Rydberg blockade on a 15-site patch of the Lieb lattice, at detuning Δ = 1

15 atoms sit on a square grid of spacing 1 (dots are empty):
  .  .  1  .  .
  .  .  2  .  .
  3  4  5  6  7
  8  .  9  . 10
 11 12 13 14 15
A radius of 1.6 blockades 26 pairs. No such pair may be doubly excited. In units of half the Rabi frequency, H = −Σ σˣᵢ − Δk on the allowed configurations, where k counts excited atoms and Δ = 1. Bound the lowest energy E₀.

Bounds, including those on Hψ/ψ, ⟨k⟩ and the cliques' levels, are rounded outwards (lower ones down, upper ones up). Widths come from the printed bounds.

Keeping the blockade only inside the cliques {1}, {2,4,5}, {3}, {6,7,10}, {8,11,12}, {9,13,14}, {15} enlarges the space, which can only lower the energy. Each clique is then a superatom whose drive grows as √size, with lowest level −(1 + √(1 + 4×3))/2 > −2.303 and −(1 + √(1 + 4×1))/2 > −1.619, so E₀ ≥ −4×2.303 − 3×1.619 = −14.069.

Off-diagonal elements are ≤ 0, so E₀ ≥ min Hψ/ψ for any ψ > 0 (Barta). The N(k) configurations with k excitations leave at most F(k) atoms free to be excited. Take ψ = 0.95ᵏ. Then Hψ/ψ (last column) is lowest for an excited set that leaves the most free:
k | N | such a set | its free atoms | F | −k/0.95 − k − 0.95F ≥
0 | 1 | {} | {1…15} | 15 | −14.25
1 | 15 | {1} | {3…15} | 13 | −14.41
2 | 79 | {1,3} | {5,6,7,9…15} | 10 | −13.61
3 | 185 | {1,3,11} | {5,6,7,9,10,13,14,15} | 8 | −13.76
4 | 200 | {1,3,5,7} | {11…15} | 5 | −12.97
5 | 96 | {1,3,5,7,11} | {13,14,15} | 3 | −13.12
6 | 18 | {1,3,5,7,11,13} | {15} | 1 | −13.27
7 | 1 | {1,3,5,7,11,13,15} | {} | 0 | −14.37
So this ψ gives E₀ ≥ −14.41. From above, ψ = 1ᵏ weights the rows by N×1ᵏ ≈ 1, 15, 79, 185, 200, 96, 18, 1. The unrounded weights give ⟨k⟩ ≥ 3.568, so E₀ ≤ −(1 + 2/1)⟨k⟩ ≤ −10.70.

Now let ψ be any function of k. Barta gives E₀ ≥ −13.29 if every ratio r(k) = ψ(k+1)/ψ(k) has F(k)r(k) ≤ 13.29 − k − k/r(k−1). Rounding each down:
  r(0) = 13.29/15 → 0.886
  r(1) = (13.29 − 1 − 1/0.886)/13 → 0.858
  r(2) = (13.29 − 2 − 2/0.858)/10 → 0.895
  r(3) = (13.29 − 3 − 3/0.895)/8 → 0.867
  r(4) = (13.29 − 4 − 4/0.867)/5 → 0.935
  r(5) = (13.29 − 5 − 5/0.935)/3 → 0.98
  r(6) = (13.29 − 6 − 6/0.98)/1 → 1.167
and finally 13.29 − 7 − 7/1.167 ≈ 0.29 ≥ 0. This is a tridiagonal eigenproblem with squared off-diagonals (k+1)F(k) = 15, 26, 30, 32, 25, 18, 7. Rayleigh's upper bound replaces F(k) by its mean (k+1)N(k+1)/N(k), giving 15, 2²×79/15 ≈ 21.1, 3²×185/79 ≈ 21.1, 4²×200/185 ≈ 17.3, 5²×96/200 ≈ 12.0, 6²×18/96 ≈ 6.75, 7²×1/18 ≈ 2.72.

Or each excited atom brings its own factor:
atoms | neighbours | factor | true occupation ≈
1 | 1: {2} | 1.29 | 0.67
3, 7 | 3: {4,8} | 1.23 | 0.63
11, 15 | 11: {8,12} | 1.23 | 0.63
13 | 13: {9,12,14} | 1.16 | 0.57
2 | 2: {1,4,5,6} | 0.57 | 0.03
5 | 5: {2,4,6,9} | 1.16 | 0.53
8, 10 | 8: {3,4,11,12} | 0.38 | 0.02
12, 14 | 12: {8,9,11,13} | 0.57 | 0.03
4, 6 | 4: {2,3,5,8,9} | 0.57 | 0.03
9 | 9: {4,5,6,12,13,14} | 0.57 | 0.03
Of the 595 configurations, none is worse than the first of these three:
  {1,4,6,12,14} excited, none free: −5 − 1/1.29 − 4/0.57 ≥ −12.793
  {1,4,6,11,13,15} excited, none free: −6 − 1/1.29 − 2/0.57 − 2/1.23 − 1/1.16 ≥ −12.773
  {1,3,5,7,12,14} excited, none free: −6 − 1/1.29 − 2/1.23 − 1/1.16 − 2/0.57 ≥ −12.773
So E₀ ≥ −12.793, against −14.41 with one factor.

Barta's and Rayleigh's bounds, each optimized separately, with parameters counted after symmetry and widths relative to the 4.6904 that driving provably gains below −7:
  ψ(k), from the two tridiagonal eigenvalues (7 parameters): [−13.2810, −10.7939], 53%
  a factor per excited atom (10 parameters): [−12.7437, −11.6685], 23%
  × a function of k (16 parameters): [−12.2306, −11.6751], 12%
  × a factor per free atom (23 parameters, 0.1 s): [−11.8253, −11.6889], 2.9%
  × pair factors at distance 2 in the blockade graph (41 parameters, 0.2 s): [−11.7543, −11.6894], 1.4%
  eigenvector (all 595 configurations): [−11.6905, −11.6904]

Eigenvectors also give E₀ ≥ −10.627 at Δ = 0.75 and −12.8733 at 1.25. By concavity in Δ, the ground state's ⟨k⟩ lies between 4(11.6904 − 10.627) = 4.2536 and 4(12.8733 − 11.6904) = 4.7316.